Three-index conditions on a few orbitals: triplet ScCl, (10e, 10o)

The bond length is set to 2.29 Å. H is the Coulomb Hamiltonian of 10 electrons in the 10 natural orbitals of a ³A₂ CASSCF/cc-pVDZ solution, with 14 inner orbitals (8 a₁, 3 b₁, 3 b₂) kept full. This finite model is defined by its integrals in double precision, and its lower bounds say nothing about the continuum.

Orbitals (C2v labels; outer means beyond the valence shells):
1 (a₁): Cl 3sσ
2 (b₁), 3 (b₂): Cl 3pπ
4 (a₁): Cl 3pσ
5 (a₂): Sc 3dδ
6 (a₁): Sc 4sσ
7 (b₁), 8 (b₂): outer Cl dπ
9 (a₁): outer Cl dσ
10 (a₁): outer Cl dδ

The determinant Φ with occupations |2222110000⟩ and unpaired spins up lies at −1219.3498 hartree. E is H's lowest triplet eigenvalue, in millihartree (mEh) from there, and −E will be called the correlation energy. On which orbitals must T1 and T2′ be imposed to mend the DQG lower bound?

Energy bounds are rounded outwards (lower ones down, upper ones up). The gaps and percentages that follow come from the printed numbers.

⟨H⟩ is linear in the one- and two-electron density matrices (the moments), so its minimum under conditions that every state obeys is a lower bound, here certified in interval arithmetic. The minimizing moments are called the optimum. With annihilators a, occupations n = a†a and their total N, ⟨B†B⟩ ≥ 0 for any linear combination B of monomials aa (D), a†a† (Q) or a†a (G). For aaa (T1) or a†aa (T2), the three-electron terms cancel in ⟨B†B + BB†⟩ ≥ 0. T2′ is ⟨B†B + CC†⟩ ≥ 0, where C is of type a†aa and B adds single annihilators to it. The moments are averaged over the triplet (Ψ's below, too), and obey the sum rules ⟨S²⟩ = 2 and ⟨X(N − 10)⟩ = 0 for X = 1 or a†a.

Full CI (7,476 ³A₂ functions) gives a state Ψ with the leading weights |2222110000⟩ 0.969, |2121111010⟩ 0.0039, |2211110110⟩ 0.0039, |2112111100⟩ 0.0026, |2220110020⟩ 0.0025, |2121111001⟩ 0.0023 and occupations 1.998, 1.982, 1.982, 1.975, 1.000, 1.000, 0.017, 0.017, 0.016, 0.012. Ψ proves E ≤ −69.469 and is numerically exact, so a lower bound's gap to that is its own slack. DQG gives E ≥ −85.72 in 0.6 s, a gap of 16.251 mEh, or 23% of the correlation energy.

Restricted to k orbitals, T1 and T2′ are matrices with one row for each operator, or k(2k² − k + 1) spin-adapted rows. The DQG optimum, with (uncertified) occupations 1.993, 1.977, 1.977, 1.971, 1.001, 1.002, 0.022, 0.022, 0.020, 0.016, violates them by over 10⁻⁵ on 21 of the 45 pairs, 98 of the 120 triples and 203 of the 210 quadruples of orbitals. An eigenvalue is the least value of a condition's mean square over B with coefficients of norm 1. Each line below adds the conditions on one of the most violated sets to DQG, or on all sets of a size at once, as separate matrices.
orbitals | rows | lowest eigenvalue | E ≥ | DQG gap closed
{4,10} | 14 | −0.0030 | −85.54 | 1.1%
{4,5} | 14 | −0.0021 | −85.70 | 0.1%
{4,9,10} | 48 | −0.0032 | −85.50 | 1.4%
{2,4,10} | 48 | −0.0031 | −85.51 | 1.3%
{3,4,10} | 48 | −0.0031 | −85.51 | 1.3%
{2,3,7,8} | 116 | −0.0049 | −85.15 | 3.5%
{4,5,6,9} | 116 | −0.0049 | −85.63 | 0.6%
{2,5,6,8} | 116 | −0.0043 | −85.65 | 0.4%
{3,5,6,7} | 116 | −0.0043 | −85.65 | 0.4%
all pairs | 630 | – | −85.43 | 1.8%
all triples | 5760 | – | −84.34 | 8.5%

Now grow the best of those quadruples, 2, 3 [Cl 3pπ] and 7, 8 [outer Cl dπ], by adding each time the orbital that exposes the lowest eigenvalue. The DQG optimum violates T2′ on the set. Take B₁ = a†₈↓a₇↓a₃↑, B₂ = a†₈↓a₈↑a₂↓ and B₃ = a†₇↑a₈↑a₃↑ (braces are anticommutators).
rounded mean of | Ψ | DQG
{B₁†, B₁} = n₃↑n₇↓(1−n₈↓) + (1−n₃↑)(1−n₇↓)n₈↓ = n₈↓ + n₃↑n₇↓ − n₃↑n₈↓ − n₇↓n₈↓ | 0.0097 | 0.0089
{B₂†, B₂} = n₂↓n₈↑(1−n₈↓) + (1−n₂↓)(1−n₈↑)n₈↓ | 0.0042 | 0.0025
{B₃†, B₃} = n₃↑(1−n₇↑)n₈↑ + (1−n₃↑)n₇↑(1−n₈↑) | 0.0030 | 0.0021
{B₁†, B₂} = [(1−n₈↓) + n₈↓]a†₃↑a†₇↓a₈↑a₂↓ = a†₃↑a†₇↓a₈↑a₂↓ | −0.0040 | −0.0046
{B₁†, B₃} = [n₃↑ + (1−n₃↑)]a†₇↑a†₇↓a₈↓a₈↑ = a†₇↑a†₇↓a₈↓a₈↑ | 0.0024 | 0.0034
{B₂†, B₃} = −[n₈↑ + (1−n₈↑)]a†₂↓a†₇↑a₈↓a₃↑ = −a†₂↓a†₇↑a₈↓a₃↑ | −0.0002 | 0.0007
For B = B₁ + B₂ − B₃, the last column gives ⟨B†B + BB†⟩ = 0.0089 + 0.0025 + 0.0021 − 2×0.0046 − 2×0.0034 − 2×0.0007 = −0.0039, against 0.0045 in Ψ. With 116 rows on {2,3,7,8} (0.7 s), E ≥ −85.15: 3.5% of the DQG gap is closed.

Adding orbital 1, 4, 5, 6, 9 or 10 would expose an eigenvalue of −0.0015, −0.0013, −0.0019, −0.0022, −0.0011 or −0.0047, so 10 [outer Cl dδ] is next. The previous optimum violates T1 on the enlarged set. For B = a₁₀↑a₃↑a₂↑, {B†, B} = n₂↑n₃↑n₁₀↑ + (1−n₂↑)(1−n₃↑)(1−n₁₀↑) = 1 − n₂↑ − n₃↑ − n₁₀↑ + n₂↑n₃↑ + n₂↑n₁₀↑ + n₃↑n₁₀↑ has the mean 0.001 in Ψ, but −0.003 in that optimum.
The previous optimum violates T2′ on the enlarged set. Take B₁ = a†₂↓a₁₀↑a₈↑ and B₂ = a†₇↓a₁₀↑a₃↑.
rounded mean of | Ψ | optimum
{B₁†, B₁} = (1−n₂↓)n₈↑n₁₀↑ + n₂↓(1−n₈↑)(1−n₁₀↑) = n₂↓ − n₂↓n₈↑ − n₂↓n₁₀↑ + n₈↑n₁₀↑ | 0.9798 | 0.9826
{B₂†, B₂} = n₃↑(1−n₇↓)n₁₀↑ + (1−n₃↑)n₇↓(1−n₁₀↑) | 0.0033 | 0.0001
{B₁†, B₂} = −[n₁₀↑ + (1−n₁₀↑)]a†₇↓a†₈↑a₃↑a₂↓ = −a†₇↓a†₈↑a₃↑a₂↓ | 0.0285 | 0.0386
In the last column the cross term's size exceeds the Cauchy–Schwarz limit √(0.9826×0.0001) = 0.0099. For B = B₁ − 16B₂, ⟨B†B + BB†⟩ = 0.9826 + 256×0.0001 − 32×0.0386 = −0.2270, against 0.9126 in Ψ. With 230 rows on {2,3,7,8,10} (0.9 s), E ≥ −83.52: 14% of the DQG gap is closed.

Adding orbital 1, 4, 5, 6 or 9 would expose an eigenvalue of −0.0016, −0.0049, −0.0038, −0.0025 or −0.0029, so 4 [Cl 3pσ] is next. The previous optimum violates T1 on the enlarged set. Take B₁ = a₈↑a₄↑a₂↑, B₂ = a₇↑a₄↑a₃↑ and B₃ = a₁₀↑a₃↑a₂↑.
rounded mean of | Ψ | optimum
{B₁†, B₁} = n₂↑n₄↑n₈↑ + (1−n₂↑)(1−n₄↑)(1−n₈↑) = 1 − n₂↑ − n₄↑ − n₈↑ + n₂↑n₄↑ + n₂↑n₈↑ + n₄↑n₈↑ | 0.0053 | 0.0050
{B₂†, B₂} = n₃↑n₄↑n₇↑ + (1−n₃↑)(1−n₄↑)(1−n₇↑) | 0.0053 | 0.0050
{B₃†, B₃} = n₂↑n₃↑n₁₀↑ + (1−n₂↑)(1−n₃↑)(1−n₁₀↑) | 0.0009 | 0.0003
{B₁†, B₂} = [n₄↑ + (1−n₄↑)]a†₂↑a†₈↑a₇↑a₃↑ = a†₂↑a†₈↑a₇↑a₃↑ | −0.0039 | −0.0050
{B₁†, B₃} = [n₂↑ + (1−n₂↑)]a†₄↑a†₈↑a₁₀↑a₃↑ = a†₄↑a†₈↑a₁₀↑a₃↑ | 0.0006 | 0.0008
{B₂†, B₃} = −[n₃↑ + (1−n₃↑)]a†₄↑a†₇↑a₁₀↑a₂↑ = −a†₄↑a†₇↑a₁₀↑a₂↑ | 0.0006 | 0.0008
For B = B₁ + B₂ − B₃, the last column gives ⟨B†B + BB†⟩ = 0.0050 + 0.0050 + 0.0003 − 2×0.0050 − 2×0.0008 − 2×0.0008 = −0.0029, against 0.0013 in Ψ.
The previous optimum violates T2′ on the enlarged set. Take B₁ = a†₄↓a₁₀↑a₇↑, B₂ = a†₈↓a₇↑a₃↑ and B₃ = a†₇↓a₇↑a₂↑.
rounded mean of | Ψ | optimum
{B₁†, B₁} = (1−n₄↓)n₇↑n₁₀↑ + n₄↓(1−n₇↑)(1−n₁₀↑) = n₄↓ − n₄↓n₇↑ − n₄↓n₁₀↑ + n₇↑n₁₀↑ | 0.9775 | 0.9796
{B₂†, B₂} = n₃↑n₇↑(1−n₈↓) + (1−n₃↑)(1−n₇↑)n₈↓ | 0.0096 | 0.0094
{B₃†, B₃} = n₂↑n₇↑(1−n₇↓) + (1−n₂↑)(1−n₇↑)n₇↓ | 0.0017 | 0.0013
{B₁†, B₂} = −[n₇↑ + (1−n₇↑)]a†₈↓a†₁₀↑a₄↓a₃↑ = −a†₈↓a†₁₀↑a₄↓a₃↑ | 0.0269 | 0.0383
{B₁†, B₃} = −[n₇↑ + (1−n₇↑)]a†₇↓a†₁₀↑a₄↓a₂↑ = −a†₇↓a†₁₀↑a₄↓a₂↑ | −0.0269 | −0.0383
{B₂†, B₃} = −[n₇↑ + (1−n₇↑)]a†₃↑a†₇↓a₈↓a₂↑ = −a†₃↑a†₇↓a₈↓a₂↑ | −0.0001 | 0.0011
For B = B₁ − 4B₂ + 15B₃, the last column gives ⟨B†B + BB†⟩ = 0.9796 + 16×0.0094 + 225×0.0013 − 8×0.0383 − 30×0.0383 − 120×0.0011 = −0.1649, against 0.5034 in Ψ. With 402 rows on {2,3,4,7,8,10} (0.9 s), E ≥ −80.11: 35% of the DQG gap is closed.

Adding orbital 1, 5, 6 or 9 would expose an eigenvalue of −0.0026, −0.0028, −0.0027 or −0.0052, so 9 [outer Cl dσ] is next. The previous optimum violates T1 on the enlarged set. Take B₁ = a₁₀↓a₉↑a₇↑ and B₂ = a₉↑a₄↑a₂↓.
rounded mean of | Ψ | optimum
{B₁†, B₁} = n₇↑n₉↑n₁₀↓ + (1−n₇↑)(1−n₉↑)(1−n₁₀↓) = 1 − n₇↑ − n₉↑ − n₁₀↓ + n₇↑n₉↑ + n₇↑n₁₀↓ + n₉↑n₁₀↓ | 0.9802 | 0.9809
{B₂†, B₂} = n₂↓n₄↑n₉↑ + (1−n₂↓)(1−n₄↑)(1−n₉↑) | 0.0019 | 0.0007
{B₁†, B₂} = −[n₉↑ + (1−n₉↑)]a†₇↑a†₁₀↓a₄↑a₂↓ = −a†₇↑a†₁₀↓a₄↑a₂↓ | −0.0269 | −0.0328
In the last column the cross term's size exceeds the Cauchy–Schwarz limit √(0.9809×0.0007) = 0.0262. For B = B₁ + 22B₂, ⟨B†B + BB†⟩ = 0.9809 + 484×0.0007 − 44×0.0328 = −0.1235, against 0.7162 in Ψ.
The previous optimum violates T2′ on the enlarged set. For B = a†₁₀↑a₉↑a₄↑, {B†, B} = n₄↑n₉↑(1−n₁₀↑) + (1−n₄↑)(1−n₉↑)n₁₀↑ = n₁₀↑ + n₄↑n₉↑ − n₄↑n₁₀↑ − n₉↑n₁₀↑ has the mean 0.0027 in Ψ, but −0.0007 in that optimum. With 644 rows on {2,3,4,7,8,9,10} (1.8 s), E ≥ −74.65: 68% of the DQG gap is closed.

Adding orbital 1, 5 or 6 would expose an eigenvalue of −0.0036, −0.0045 or −0.0035, so 5 [Sc 3dδ] is next. With 968 rows on {2,3,4,5,7,8,9,10} (3.1 s), E ≥ −74.37: 70% of the DQG gap is closed.

Adding orbital 1 or 6 would expose an eigenvalue of −0.0045 or −0.0057, so 6 [Sc 4sσ] is next. With 1,386 rows on {2,3,4,5,6,7,8,9,10} (6.0 s), E ≥ −73.74: 74% of the DQG gap is closed.

Orbital 1 [Cl 3sσ] comes last. With 1,910 rows on {1,2,3,4,5,6,7,8,9,10} (13 s), E ≥ −69.711: 99% of the DQG gap is closed, and 0.242 mEh (0.35% of the correlation energy) is left.

So 7 of the 10 orbitals, with 34% of the rows, bring 69% of what all 10 gain.